Energy bounds for the spin-½ transverse-field Ising chain with bonds from the substitution A → AAB, B → BBA

An infinite chain has spins Sₙ of length ½ (ħ = 1). A bond of type A adds −SˣₙSˣₙ₊₁ to H, and one of type B adds −0.5 SˣₙSˣₙ₊₁. Each site adds −0.5 Sᶻₙ. The letters are those of the infinite word that A → AAB, B → BBA generates. Bound the ground-state energy per site, e.

Bounds are rounded outwards (lower ones down, upper ones up). Gaps come from the printed bounds.

The word begins AABAABBBAAABAABBBABBABBA. The letter counts transform by [[2, 1], [1, 2]], with leading eigenvalue 3, so A and B have frequencies 1/2 and 1/2. Counting longer words in the substituted ones gives theirs likewise. Share each term equally among the windows of three spins that hold it. H is the sum of the windows' operators, so e is at least the mean of their lowest levels.

bonds | frequency | operator | lowest level
AA | 1/4 | −0.5 Sˣ₁Sˣ₂ − 0.5 Sˣ₂Sˣ₃ − (1/6) Sᶻ₁ − (1/6) Sᶻ₂ − (1/6) Sᶻ₃ | −0.3395
AB | 1/4 | −0.5 Sˣ₁Sˣ₂ − 0.25 Sˣ₂Sˣ₃ − (1/6) Sᶻ₁ − (1/6) Sᶻ₂ − (1/6) Sᶻ₃ | −0.3051
BA | 1/4 | −0.25 Sˣ₁Sˣ₂ − 0.5 Sˣ₂Sˣ₃ − (1/6) Sᶻ₁ − (1/6) Sᶻ₂ − (1/6) Sᶻ₃ | −0.3051
BB | 1/4 | −0.25 Sˣ₁Sˣ₂ − 0.25 Sˣ₂Sˣ₃ − (1/6) Sᶻ₁ − (1/6) Sᶻ₂ − (1/6) Sᶻ₃ | −0.2733

So e ≥ −0.3058.

From above, cut the chain into blocks in symmetrized ground states, so that cut bonds average to zero. For example, open blocks have ground energies −0.559 for A, −0.515 for B, −1.190 for AAA, −1.141 for AAB, −1.137 for ABA, −1.092 for ABB, −1.093 for BAB and −1.047 for BBB. Optimized cuts give e ≤ −0.271 for blocks of up to 2 spins, −0.2843 for 4, −0.2862 for 6, −0.2875 for 8, −0.2880 for 10, −0.2884 for 12 and −0.2886 for 14. With up to six, the main blocks are BAAA (18% of the spins), AABAA (17%) and BAAAB (17%). After 6 substitutions A and B become blocks of 729 and 729 spins that tile the chain with the frequencies of A and B. On them, matrix-product states of bond dimension 16 have energies of at most −211.41 and −211.41, so the mean energy over the mean length gives e ≤ −0.29000.

In the optimized lower bounds below, each window may pass to the next any operator on their common spins, which can beat the shares printed above. A gap is the distance to −0.29000, as a fraction of |e| ≈ 0.29000.

spins | words | equal shares | gap | optimized | gap | time
3 | 4 | −0.3058 | 5.4% | −0.2993 | 3.2% | 0.07 s
4 | 8 | −0.302 | 4.1% | −0.2941 | 1.4% | 0.2 s
5 | 12 | −0.2989 | 3.1% | −0.2919 | 0.66% | 0.6 s
6 | 16 | −0.2973 | 2.5% | −0.29080 | 0.28% | 6 s

Hence −0.29080 ≤ e ≤ −0.29000. The lower bound comes from the optimized windows of six spins in this table, by a separate certificate that is not printed.